Quantum bond vibrations in a C₂₀H₁₈²⁺ skeleton with one six-membered ring and one eight-membered ring

In a Su–Schrieffer–Heeger model without Coulomb terms, 18 π electrons in all, each of spin ½, move on 20 carbon atoms, bonded along 1–2–3–4–5–6–7–8–9–10–5, 6–17–18–19–20, 8–16–15–14–13–12–11–9. The one-electron matrix h has −t on each of the 21 bonds, and each t is the coordinate of its own untruncated oscillator, with the potential (t − 1)²/κ and the quantum ω. In units of an unstrained bond's hopping, κ = 0.4 and ω = 0.2. Enclose the ground energy E, counted from the free oscillators' zero-point energy.

Bounds are rounded outwards (lower ones down, upper ones up), and both terms of a bond's energy are rounded so as to lower it. The tables' gaps come from the printed numbers.

At t = 1, det(x + h) = (x² − x − 1)(x² + x − 1)(x⁸ + 2x⁷ − 7x⁶ − 12x⁵ + 16x⁴ + 21x³ − 11x² − 10x − 1)(x⁸ − 2x⁷ − 7x⁶ + 12x⁵ + 16x⁴ − 21x³ − 11x² + 10x − 1). The occupied Hückel levels are −2.387, −1.965, −1.723, −1.618, −1.506, −1.346, −1.070, −0.618, −0.481, which before rounding give −25.429. A Lewis structure that doubles 1–2, 3–4, 5–10, 6–7, 8–16, 9–11, 12–13, 14–15, 17–18, at t = 1.4, gives E ≤ −9·2.4 = −21.6.

At any geometry the electrons' energy is at least −tr|X| − 2μ, with X = h − μ, and tr|X| ≤ tr(A + XA⁻¹X)/2 for every matrix A > 0. That is quadratic in the t's, so H lies above a set of softened harmonic oscillators. For μ = 0 and a diagonal A, each atom adds −A/2. A bond gains −ct², with c the mean of 1/A on its two atoms, and its ground energy is −c/(1 − κc) + (ω/2)(√(1 − κc) − 1).
A = 1.9, as in McClelland's bound, gives E ≥ −20·0.95 − 21(0.6667 + 0.0112) = −33.2359. Better, take A = 1.4 on the two atoms with one bond, 1.8 on the 14 atoms with two bonds and 2.2 on the four atoms with three bonds:
two bonds of type 1–2: c = 40/63, 1 − κc = 47/63, energy −0.8511 − 0.0137
nine bonds of type 2–2: c = 5/9, 1 − κc = 7/9, energy −0.7143 − 0.0119
eight bonds of type 2–3: c = 50/99, 1 − κc = 79/99, energy −0.633 − 0.0107
two bonds of type 3–3: c = 5/11, 1 − κc = 9/11, energy −0.5556 − 0.0096
So E ≥ −(2·1.4 + 14·1.8 + 4·2.2)/2 − 2·0.8648 − 9·0.7262 − 8·0.6437 − 2·0.5652 = −32.9454.

From above, relaxing the bonds to t = 1 + κp, with p the bond order, moves the levels to −2.91, −2.42, −2.17, −2.02, −1.88, −1.66, −1.36, −0.84, −0.67, at an elastic cost of 3.232. From the unrounded levels, that determinant gives E ≤ −28.639, and mixing in states with one phonon and one electron–hole pair gives E ≤ −28.730 (40 ms). The unrounded levels' HOMO–LUMO gap goes from 0.362 to 0.531. The tables give upper minus lower bound relative to the upper bound's gain over Hückel, here 3.301. The choice A = |X|, with μ at the Fermi level, makes the inequality exact at one geometry. At the relaxed one its diagonal is 1.23, 1.73, 1.60, 1.60, 1.93, 1.93, 1.57, 1.93, 1.93, 1.57, 1.54, 1.63, 1.60, 1.60, 1.63, 1.54, 1.60, 1.60, 1.73, 1.23. The first two rows are worked above, and each later bound is a separate certificate with a full matrix A.
A | E ≥ | gap
a number | −33.2359 | 137%
by number of bonds | −32.9454 | 128%
|X| with every t ≈ 1.24 | −29.307 | 17%
|X| at the relaxed geometry | −29.132 | 12%
optimized (30 ms) | −29.098 | 11%

At the relaxed geometry the comparison potential touches the true one and is convex, so for classical nuclei that geometry is the global minimum (to 10⁻⁶ in energy). The optimized A leaves frequencies of 0.67 to 0.90 times ω. Against the determinant it loses 0.459, 5.9% of that in the potential's minimum and 94.1% in zero-point energy, while the phonon admixture gains 0.091. Uncertified:
bonds | Hückel p | relaxed t | mean t in the lower bound
1–2, 19–20 | 0.85 | 1.35 | 1.34
2–3, 18–19 | 0.50 | 1.18 | 1.19
3–4, 17–18 | 0.75 | 1.32 | 1.30
4–5, 6–17 | 0.50 | 1.19 | 1.19
5–6 | 0.45 | 1.18 | 1.18
5–10, 6–7 | 0.62 | 1.26 | 1.25
7–8, 9–10 | 0.61 | 1.24 | 1.24
8–9 | 0.41 | 1.16 | 1.16
8–16, 9–11 | 0.55 | 1.22 | 1.21
11–12, 15–16 | 0.62 | 1.25 | 1.25
12–13, 14–15 | 0.63 | 1.25 | 1.24
13–14 | 0.60 | 1.23 | 1.24

one change | range of relaxed t | E ≥, relaxed A | E ≥, optimized A | E ≤ | gap
ω = 0.03 | as above | −28.714 | −28.713 | −28.654 | 1.8%
ω = 0.3 | as above | −29.379 | −29.308 | −28.767 | 16%
ω = 0.5 | as above | −29.871 | −29.705 | −28.833 | 26%
ω = 1 | as above | −31.102 | −30.611 | −28.958 | 47%
κ = 0.1 | 1.04 to 1.09 | −26.364 | −26.361 | −26.254 | 13%
κ = 0.2 | 1.08 to 1.17 | −27.292 | −27.280 | −27.080 | 12%
κ = 0.3 | 1.12 to 1.26 | −28.215 | −28.192 | −27.905 | 12%
κ = 1.2 | 1.42 to 2.12 | unstable | −36.257 | −35.369 | 8.9%
κ = 1.5 | 1.47 to 2.42 | unstable | −38.944 | −37.881 | 8.5%